Thermal magnetization of the spin-½ anisotropic XY ferromagnet in a field on the honeycomb lattice at T = 12

The infinite honeycomb lattice has sites A and B in each cell (x,y). The bonds are A–B, A–B(−1,0), A–B(0,−1) and their translates, where a bare letter means cell 0. Each site has Pauli matrices X, Y, Z, and H is the sum of −2 XᵢXⱼ − YᵢYⱼ over bonds and −3 Zᵢ over sites. Bound ⟨Z₁⟩, where spin 1 is on A, in any equilibrium state at temperature T = 12 that has all of H's symmetries.

Bounds are rounded outwards (lower ones down, upper ones up), unless marked "about". Gaps come from the printed numbers.

In equilibrium no local operator a can lower the free energy, which gives the energy–entropy balance ⟨a†[H,a]⟩/T ≥ ⟨a†a⟩ ln(⟨a†a⟩/⟨aa†⟩). The right side is convex, and so at least its tangent (1 + t)⟨a†a⟩ − c⟨aa†⟩ whenever c ≥ eᵗ.

Number the nearby sites 2 = B, 3 = B(−1,0), 4 = B(0,−1), 5 = A(1,0), 6 = A(0,1). Then [H, X₁] = 2iZ₁Y₂ + 2iZ₁Y₃ + 2iZ₁Y₄ − 6iY₁ and [H, Z₁] = 4iY₁X₂ − 2iX₁Y₂ + 4iY₁X₃ − 2iX₁Y₃ + 4iY₁X₄ − 2iX₁Y₄, and so on. Symmetry, with complex conjugation, reduces the averages needed below to m₁ = ⟨Z₁⟩, m₂ = ⟨X₁X₂⟩, m₃ = ⟨Y₁Y₂⟩, m₄ = ⟨Z₁Z₂⟩, m₅ = ⟨Z₁Y₂Y₃⟩, m₆ = ⟨Y₂Y₃⟩, m₇ = ⟨Y₁Y₂Z₃⟩, m₈ = ⟨Z₁X₂X₃⟩, m₉ = ⟨X₂X₃⟩ and m₁₀ = ⟨X₁X₂Z₃⟩. Each inequality is scaled to whole numbers.

For a lower bound:
a = Z₂ + X₁X₂ + Y₁Y₂ + Z₁Z₂ has ⟨a†a⟩ = 4 + 2m₁ − 2m₂ − 2m₃ − 2m₄, ⟨aa†⟩ = 4 + 2m₁ − 2m₂ − 2m₃ − 2m₄ and ⟨a†[H,a]⟩ = 44m₂ + 22m₃ − 8m₅ − 16m₆ + 8m₇ − 16m₈ − 32m₉ + 16m₁₀, and with t = 0, c = 1 gives 22m₂ + 11m₃ − 4m₅ − 8m₆ + 4m₇ − 8m₈ − 16m₉ + 8m₁₀ ≥ 0.
a = X₂ + iY₂ + X₁ + iY₁ has ⟨a†a⟩ = 4 − 4m₁ + 2m₂ + 2m₃, ⟨aa†⟩ = 4 + 4m₁ + 2m₂ + 2m₃ and ⟨a†[H,a]⟩ = −24 + 36m₁ + 12m₂ − 12m₄ + 8m₅ + 16m₈, and with t = −1/8, c = 23/26 gives −306 + 1566m₁ + 159m₂ + 3m₃ − 156m₄ + 104m₅ + 208m₈ ≥ 0.
a = X₂ + iY₂ − X₁ − iY₁ has ⟨a†a⟩ = 4 − 4m₁ − 2m₂ − 2m₃, ⟨aa†⟩ = 4 + 4m₁ − 2m₂ − 2m₃ and ⟨a†[H,a]⟩ = −24 + 12m₁ + 36m₂ + 24m₃ + 12m₄ − 8m₅ − 16m₈, and with t = −1/8, c = 23/26 gives −306 + 1254m₁ + 465m₂ + 309m₃ + 156m₄ − 104m₅ − 208m₈ ≥ 0.
a = X₂ + iY₂ + X₁Z₂ has ⟨a†a⟩ = 3 − 2m₁ + 2m₂, ⟨aa†⟩ = 3 + 2m₁ − 2m₂ and ⟨a†[H,a]⟩ = −4 + 12m₁ + 18m₂ + 8m₃ + 4m₅ − 8m₈ + 16m₉, and with t = 1/4, c = 9/7 gives −19 + 510m₁ − 300m₂ + 56m₃ + 28m₅ − 56m₈ + 112m₉ ≥ 0.
a = X₂ + iY₂ + X₁Z₂ + iY₁Z₂ has ⟨a†a⟩ = 4 − 4m₁ + 2m₂ + 2m₃, ⟨aa†⟩ = 4 + 4m₁ − 2m₂ − 2m₃ and ⟨a†[H,a]⟩ = −12 + 12m₁ + 28m₂ + 8m₃ + 8m₆ − 8m₇ + 16m₉ − 16m₁₀, and with t = 1/4, c = 9/7 gives −36 + 468m₁ − 115m₂ − 185m₃ + 28m₆ − 28m₇ + 56m₉ − 56m₁₀ ≥ 0.
Added with weights 53, 5, 2, 6, 8, these make −2544 + 17142m₁ + 171m₂ + 72m₃ − 468m₄ + 268m₅ − 200m₆ − 12m₇ − 136m₈ + 272m₉ − 24m₁₀ ≥ 0. As no m exceeds 1 in size, m₁ ≥ 307/5714, about 0.054.

For an upper bound:
a = Z₂ − Y₁Y₂ + Z₁ − Z₁Z₂ has ⟨a†a⟩ = 4 − 4m₁ − 2m₂ + 2m₄, ⟨aa†⟩ = 4 − 4m₁ − 2m₂ + 2m₄ and ⟨a†[H,a]⟩ = 8m₁ + 40m₂ + 24m₃ + 8m₅ − 16m₇ + 16m₈ − 32m₉ − 32m₁₀, and with t = 0, c = 1 gives m₁ + 5m₂ + 3m₃ + m₅ − 2m₇ + 2m₈ − 4m₉ − 4m₁₀ ≥ 0.
a = X₂ − iY₂ + X₁ − iY₁ has ⟨a†a⟩ = 4 + 4m₁ + 2m₂ + 2m₃, ⟨aa†⟩ = 4 − 4m₁ + 2m₂ + 2m₃ and ⟨a†[H,a]⟩ = 24 + 12m₁ + 36m₂ + 24m₃ − 12m₄ − 8m₅ − 16m₈, and with t = 1/2, c = 5/3 gives 8 − 35m₁ + 10m₂ + 7m₃ − 3m₄ − 2m₅ − 4m₈ ≥ 0.
a = X₂ − iY₂ − X₁Z₂ + iY₁Z₂ has ⟨a†a⟩ = 4 + 4m₁ + 2m₂ + 2m₃, ⟨aa†⟩ = 4 − 4m₁ − 2m₂ − 2m₃ and ⟨a†[H,a]⟩ = 36 + 36m₁ + 52m₂ + 32m₃ + 8m₆ + 8m₇ + 16m₉ + 16m₁₀, and with t = 1, c = 11/4 gives 36 − 96m₁ − 31m₂ − 41m₃ + 4m₆ + 4m₇ + 8m₉ + 8m₁₀ ≥ 0.
a = −iY₂ − X₁Z₂ + iY₁ + Z₁X₂ has ⟨a†a⟩ = 4 + 4m₂ − 4m₃ + 4m₄, ⟨aa†⟩ = 4 − 4m₂ − 4m₃ − 4m₄ and ⟨a†[H,a]⟩ = 16 + 48m₁ + 48m₂ + 16m₄ − 16m₆ + 32m₉, and with t = 1, c = 11/4 gives 13 + 12m₁ − 45m₂ − 9m₃ − 53m₄ − 4m₆ + 8m₉ ≥ 0.
a = X₁X₂ − iX₁Y₂ − iY₁X₂ − Y₁Y₂ has ⟨a†a⟩ = 4 + 8m₁ + 4m₄, ⟨aa†⟩ = 4 − 8m₁ + 4m₄ and ⟨a†[H,a]⟩ = 48 + 96m₁ + 36m₂ + 12m₃ + 48m₄ + 16m₇ + 32m₁₀, and with t = 3/2, c = 9/2 gives 36 − 144m₁ + 9m₂ + 3m₃ + 36m₄ + 4m₇ + 8m₁₀ ≥ 0.
Added with weights 14, 8, 2, 3, 5, these make 355 − 1142m₁ − 2m₂ + 4m₃ − 3m₄ − 2m₅ − 4m₆ − 4m₈ − 16m₉ ≥ 0. As no m exceeds 1 in size, m₁ ≤ 195/571, about 0.342.

Imposing this for every a on k connected sites, at 12 equally spaced t up to ±1.1, with stationarity and positive density matrices on k + 1 sites, is a semidefinite program. Gaps are relative to the last interval's midpoint, 0.233.
k | shapes of k sites | unknown averages | m₁ ≥ | m₁ ≤ | gap | time
1 | 1 | 4 | −0.062 | 0.392 | 195% | 0.08 s
2 | 1 | 12 | 0.180 | 0.282 | 44% | 0.1 s
3 | 1 | 74 | 0.198 | 0.268 | 30% | 1 s

At k = 3, the range is [−0.981, 0.981] without the balance inequalities, [0.198, 0.492] with only the negative t, [0.160, 0.268] with only the positive t, and [0.195, 0.270] with four t up to ±0.9. Leaving out stationarity gives [0.197, 0.268]. At other temperatures, with the t spaced to suit, it is [0.059, 0.065] at T = 48, [0.113, 0.132] at T = 24, [0.282, 0.494] at T = 6 and [0.289, 0.733] at T = 3.